Lower bounds from smaller clusters, for charges (+4, +1, −2, −3) of masses (1, 1, 1, 1)

Four point charges move in continuous three-dimensional space, with H = Σ pᵢ²/2mᵢ + Σᵢ<ⱼ qᵢqⱼ/rᵢⱼ and ħ = 1. Particles 1 to 4 have charges +4, +1, −2, −3 and masses 1, 1, 1, 1. E is the bottom of the spectrum, at zero total momentum. Labels such as 13 name groups of particles. Bound E by splitting H.

Bounds are rounded outwards (lower ones down, upper ones up). Gaps, and percentages of them, come from the printed numbers.

If H is split into pieces, E is at least the sum of their ground energies. An attraction −g/r with kinetic energy νk²/2, where the momentum k is conjugate to the separation, has the ground energy −g²/(2ν). An isolated pair has ν = 1/mᵢ + 1/mⱼ:
attracting pairs | g | ν | energy alone
13 | 8 | 2 | −16
14 | 12 | 2 | −36
23 | 2 | 2 | −1
24 | 3 | 2 | −2.25

Drop the repulsions (12, 34) and divide each particle's kinetic energy equally among its attractions. Rounded down, the pairs get ν₁₃ = ν₁₄ = ν₂₃ = ν₂₄ = 1, so E ≥ −½[64/1 + 144/1 + 4/1 + 9/1] = −110.50. Better, particle 1 gives 0.2 to 13 and 0.8 to 14; 2 gives 0.4 to 23 and 0.6 to 24; 3 gives all to 13; 4 gives all to 14. Then ν₁₃ = 1.2; ν₁₄ = 1.8; ν₂₃ = 0.4; ν₂₄ = 0.6, and E ≥ −½[64/1.2 + 144/1.8 + 4/0.4 + 9/0.6] ≥ −79.17.

At zero total momentum p₁ can be eliminated, and any combination Σcₙpₙ with cⱼ − cᵢ = 1 (and c₁ = 0) is conjugate to the separation of i and j. A semidefinite program picks
k₁₃ = 0.41p₂ + p₃ + 0.2p₄, ν₁₃ = 1.716
k₁₄ = 0.49p₂ + 0.35p₃ + p₄, ν₁₄ = 1.916
k₂₃ = −0.78p₂ + 0.22p₃ − 0.03p₄, ν₂₃ = 0.704
k₂₄ = −0.89p₂ − 0.09p₃ + 0.11p₄, ν₂₄ = 1.023
To three decimals, Σνk² is 1.987p₂² + 1.993p₃² + 1.998p₄² + 1.987p₂·p₃ + 1.992p₂·p₄ + 1.998p₃·p₄, and twice the kinetic energy is 2p₂² + 2p₃² + 2p₄² + 2p₂·p₃ + 2p₂·p₄ + 2p₃·p₄. Unrounded, the latter minus the former is positive semidefinite. So E ≥ −½[64/1.716 + 144/1.916 + 4/0.704 + 9/1.023] ≥ −63.47.

A triple can also keep part of a repulsion. Each takes a positive part of the kinetic form, which fixes its three ν (rounded here, with their shares of the isolated values; the rest of each is spent in triples that lack that pair). Its energy is at least inf (hφ)/φ for its Hamiltonian h and any φ > 0 (Barta). Here log φ is a polynomial of 255 terms in compactified distances, and Bernstein expansions verify the infimum. With optimized shares:
134: potential −7.28/r₁₃ − 9.6/r₁₄ + 6/r₃₄, with ν₁₃ = 1.681 (84%), ν₁₄ = 1.592 (80%), ν₃₄ = 1.401 (70%). Its pair 14 alone would have −28.94, and the triple is above −30.379.
123: potential −0.72/r₁₃ − 2/r₂₃ + 1.08/r₁₂, with ν₁₃ = 0.3079 (15%), ν₂₃ = 1.5171 (76%), ν₁₂ = 0.7180 (36%). Its pair 23 alone would have −1.318, and the triple is above −1.328.
124: potential −2.4/r₁₄ − 3/r₂₄ + 2.92/r₁₂, with ν₁₄ = 0.4079 (20%), ν₂₄ = 0.7928 (40%), ν₁₂ = 0.2434 (12%). Its pair 14 alone would have −7.061, and the triple is above −7.139.
No attraction goes to 234. So E ≥ −30.379 − 1.328 − 7.139 ≥ −38.85.

From above, 200 correlated Gaussians give E ≤ −38.40, in ball arithmetic. Relative to that energy:
pieces | E ≥ | gap | seconds
pairs, equal shares | −110.50 | 188% | –
pairs, tuned shares | −79.17 | 106% | –
pairs, mixed momenta | −63.47 | 65% | 0.03
triples | −38.85 | 1.2% | 51
Thus −38.85 ≤ E ≤ −38.40, from the row for triples. Triples close 98% of the gap that pairs leave.

The rest is uncertified. The triples' own trial energies add up to −38.67, so up to about 40% of their gap comes from bounding them, and the rest from the splitting. With the repulsions dropped, the best triples would give about −62.4. In the Gaussian state the repulsion is 2.68 (12) and 10.2 (34), or 51% of the pairs' gap of 25.07. Each triple's mean in that state exceeds its bound. The last column is the loss, relative to |E|, of the best splitting without that triple and its copies.
triple | mean | excess, over all copies | loss without it
134 | −30.204 | 0.175 | 43%
123 | −1.221 | 0.107 | 2.1%
124 | −6.975 | 0.164 | 7.2%

The relaxations' optimal ⟨1/r⟩, beside the Gaussian state's:
pairs | coupling | pairs' optimum | triples' optimum | Gaussians
12 | +4 | dropped | 0.76 | 0.670
13 | −8 | 4.66 | 2.1 | 2.03
14 | −12 | 6.26 | 5.8 | 5.83
23 | −2 | 2.84 | 0.98 | 0.756
24 | −3 | 2.93 | 0.85 | 0.677
34 | +6 | dropped | 1.7 | 1.70